Is HNCCC linear or bent?

Let ρ be the departure of the H–N–C angle of HNCCC from 180°, in radians, and model the bend as motion in a whole plane with radius ρ. In cm⁻¹,

H = −21.6∇² + V, V = −1240.2ρ² + 2215.2ρ⁴.

V was fitted to MP2/def2-TZVPP energies along a relaxed scan, cut at ρ = 0.6 to suit the fit (rms error 1 cm⁻¹), and K = 21.6 comes from the mass-weighted length of that path's inner part; the rounded numbers define H. Its levels E(n, ℓ) have n radial nodes and angular momentum ℓ. Bound γ = 1 − 4[E(0,1) − E(0,0)]/[E(1,0) − E(0,0)], which is −1 for a harmonic linear molecule and +1 for a rigidly bent one. All claims are about this model, not about experiment.

Bounds, including derived ones, are rounded outwards (lower ones down, upper ones up). Slacks come from the printed numbers.

V is lowest, −173.6, at an angle of 149.7°. Put t = ρ². The uncertainty relation in sector ℓ is ⟨−∇²⟩⟨t⟩ ≥ (ℓ + 1)², so a line under V(t) gives a bound. V exceeds its tangent at t = b by 2215.2(t − b)². For ℓ = 0, b = 0.326 gives −235.42 + 2√(21.6·204.1104), so E(0,0) ≥ −103. For ℓ = 1, b = 0.4 gives −354.43 + 4√(21.6·531.96), so E(0,1) ≥ 74. For ℓ = 2, b = 0.47 gives −489.34 + 6√(21.6·842.088), so E(0,2) ≥ 319.

From above, the radial function ρ^p exp(−kt) has ⟨tʲ⟩ = (p + 1)…(p + j)/(2k)ʲ and kinetic energy 2Kk(1 + ℓ²/p), or 2Kk at ℓ = 0. For ℓ = 0, p = 0 and k = 2.49 give kinetic energy 107.57 and ⟨V⟩ = −249.04 + 178.64, so E(0,0) ≤ 38. For ℓ = 1, p = 2 and k = 4.33 give kinetic energy 280.58 and ⟨V⟩ = −429.63 + 354.45, so E(0,1) ≤ 206. For ℓ = 2, p = 3 and k = 4.7 give kinetic energy 473.76 and ⟨V⟩ = −527.74 + 501.40, so E(0,2) ≤ 447.5.

Barta's bound, the least local energy Hψ/ψ of a nodeless radial function, can follow the shape of V. The function exp(−9.35t)(1 + 0.699t)^13 has local energy

(22.7232 − 116.816t + 579.09t² − 1199.67t³ + 1082.35t⁴)/(1 + 0.699t)²,

which dips to 11.00 at t = 0.27. The table gives its minimum, checked by Sturm's theorem, and each bound's slack, which is its distance to the opposite bound in the last row of the final table, relative to the zero-point energy 189.1.

ℓ | Barta's function | bound | slack | slack of the tangent | slack from above
0 | exp(−9.35t)(1 + 0.699t)^13 | 10.9 | 2.4% | 63% | 12%
1 | ρ exp(−12.193t)(1 + 0.443t)^25 | 189.5 | 1.3% | 62% | 7.4%
2 | ρ² exp(−13.7964t)(1 + 0.335t)^36 | 440.53 | 0.36% | 65% | 3.3%

E(1,0) has a node, so Barta's bound does not reach it. Write V = −6401.928 + 6291.48ρ² + 2215.2(ρ² − 1.7)², and replace the square of R = ρ² − 1.7 by RPR ≤ R², where P projects on N states of the oscillator in front, as Bazley and Fox do. That lowers every level and leaves a finite matrix. With Ritz values from above, in N + 1 states:

N | E(0,0) | E(0,1) | E(0,2) | E(1,0) | γ | time
2 | [−2728, 45] | [−2000, 228] | [−1273, 477] | [−1241, 767] | no bound | 10 ms
4 | [1, 16] | [191.0, 192.3] | [441.00, 441.32] | [149, 569] | [−4.8, −0.2] | 10 ms
6 | [15.448, 15.473] | [191.978, 192.002] | [441.200, 441.217] | [561.78, 562.15] | [−0.2928, −0.2914] | 10 ms
8 | [15.472041, 15.472059] | [192.00023, 192.00030] | [441.21520, 441.21530] | [562.14273, 562.14292] | [−0.291661, −0.291659] | 20 ms

So in this model HNCCC is quasi-linear, on the linear side. Its ground level lies above the barrier to linearity, by about 15.5 cm⁻¹. E(1,0) − E(0,2), which is zero for an oscillator, lies in [120.92, 120.93].

Gaps and ratios use the printed bounds unless stated. Intermediate decimals and uncertified values are each rounded from full precision. The verdict uses the row N = 8.